Enclosing the natural occupation numbers of divinylamine

Divinylamine, C₄H₇N, is the planar all-trans zigzag CH₂–CH–NH–CH–CH₂, numbered 1 to 5 in that order. Its chain bonds lie in the yz plane at ±30° to +y, with the even atoms towards +z, and all its angles are 120°. Its bonds, and their symmetric copies, are C1–C2 = 1.35, C2–N3 = 1.39, C–H = 1.09 and N–H = 1.01 Å. Ĥ is the Coulomb Hamiltonian of 6 π electrons (32 more are frozen) in 5 orbitals: π₁² π₂² π₃² of Hartree–Fock (RHF) in cc-pVDZ, and the 2 virtual π combinations closest to the STO-3G space. Its rounded integrals define a finite-basis problem, not the continuum one. Energies are in mEh, with totals counted from E(RHF) = −209.957 Eh. The Fock levels are π₁ −544 (58% on N3), π₂ −378 (26% each on C1 and C5), π₃ −279, π₄ 274 (26% each on C2 and C4) and π₅ 342 (27% each on C2 and C4). Percentages are uncertified weights of orbitals on atoms and, below, of vectors in excitations i → a of the RHF determinant (only the largest are listed).

ψ is the lowest of 28 ¹A₁ states (in C₂v), and n₁ ≥ … ≥ n₅ are the eigenvalues of its spin-summed one-electron density matrix. Given sharp floors L under its energy and β under the next level, bound them from the energies E and occupations of trial states φ: the normalized Møller–Plesset wavefunctions through a given order. Bounds are rounded outwards. Widths are taken from the printed bounds; other table entries, intermediate steps and diagnostics use unrounded values.

As an exception, sums of occupations come from their rounded bounds. The margin (±) from Weyl's inequality is rounded up.

The second ¹A₁ level (36% π₃ → π₅), rounded down, is β = 331. A verified Cholesky factorization of Ĥ − β plus a rank-one term proves that only ψ lies below it (this step needs the whole matrix, and is not timed below). A converged Temple bound gives L ≈ −48.316. By Eckart, the angle between φ and ψ has sin²θ ≤ (E − L)/(β − L). Half of any orbital's occupation is a probability, sin²α, and no measurement separates two states by more than their angle, so α moves by at most θ. By min–max this holds for each n_k.

Order 2 lies 1.9427 above L, so θ ≤ arcsin √(1.9427/379.316) ≈ 0.07163. Its n₄ = 0.0460 has α = 0.1522, so ψ's lies between 2 sin²(0.1522 − θ) and 2 sin²(0.1522 + θ), in [0.012, 0.099]. Its n₃ = 1.9585 has α = 1.4262, so ψ's lies between 2 sin²(1.4262 − θ) and 2 sin²(1.4262 + θ), in [1.907, 1.990]. Weyl's inequality with the trace distance gives only n₄ = 0.0460 ± 0.144, which does not even prove it positive. The last column divides by the uncertified true n₄ = 0.0697.
φ | dimension | ms to find φ | E − L | θ ≤ | true θ (uncertified) | n₃ of φ | of ψ | n₄ of φ | of ψ | width/n₄
RHF | 1 | <0.1 | 48.3 | 0.365 | 0.25 | 2 | [1.745, 2] | 0 | [0, 0.255] | 3.7
order 1 | 16 | 0.2 | 9.34 | 0.158 | 0.11 | 1.9798 | [1.869, 2] | 0.0224 | [0, 0.136] | 2.0
order 2 | 28 | 0.3 | 1.94 | 0.0717 | 0.052 | 1.9585 | [1.907, 1.990] | 0.0460 | [0.012, 0.099] | 1.2
order 3 | 28 | 0.3 | 0.412 | 0.0330 | 0.024 | 1.9464 | [1.923, 1.966] | 0.0592 | [0.038, 0.084] | 0.66
order 4 | 28 | 0.4 | 0.0876 | 0.0152 | 0.010 | 1.9405 | [1.929, 1.951] | 0.0655 | [0.055, 0.077] | 0.32
order 6 | 28 | 0.5 | 0.00376 | 0.00315 | 0.0020 | 1.9368 | [1.9345, 1.9390] | 0.0692 | [0.0669, 0.0716] | 0.067
order 8 | 28 | 0.7 | 0.000133 | 0.000593 | 0.00034 | 1.9362 | [1.93581, 1.93666] | 0.0697 | [0.06927, 0.07015] | 0.013

With order 8's θ ≤ 0.000593:
occupation | φ's natural orbital | in φ | α | in ψ
n₁ | 84% π₁ | 1.99679 | 1.53074 | [1.99669, 1.99689]
n₂ | 100% π₂ | 1.94204 | 1.39973 | [1.94164, 1.94245]
n₃ | 84% π₃ | 1.93624 | 1.39128 | [1.93581, 1.93666]
n₄ | 100% π₄ | 0.06971 | 0.18780 | [0.06927, 0.07015]
n₅ | 100% π₅ | 0.05522 | 0.16693 | [0.05482, 0.05561]

The weak occupations, from n₄ on, add up to [0.1240, 0.1258], while 6 less the others gives [0.1240, 0.1259]. Between 0.02 and 1.98, a common rule for choosing active orbitals, lie n₂ to n₅, and provably no others. Lowering L by 0.1 would widen n₄ to [0.058, 0.083], by 1 to [0.037, 0.113] and by 10 to [0.001, 0.234].

Varying C1–C2, with new orbitals, order 8 gives:
C1–C2 | E − L | β − L | θ ≤ | n₃ of φ | of ψ | n₄ of φ | of ψ
1.20 Å | 4.11×10⁻⁵ | 477 | 0.000294 | 1.9562 (π₃) | [1.95602, 1.95637] | 0.0465 (π₄) | [0.04635, 0.04671]
1.35 Å | 0.000133 | 379 | 0.000593 | 1.9362 (π₃) | [1.93581, 1.93666] | 0.0697 (π₄) | [0.06927, 0.07015]
1.50 Å | 0.000394 | 289 | 0.00117 | 1.9107 (π₃) | [1.9097, 1.9117] | 0.1008 (π₄) | [0.0997, 0.1019]
1.60 Å | 0.000787 | 240 | 0.00182 | 1.8911 (π₃) | [1.8894, 1.8928] | 0.1256 (π₄) | [0.1238, 0.1274]

So n₄ rises at each step from 1.20 Å to 1.60 Å.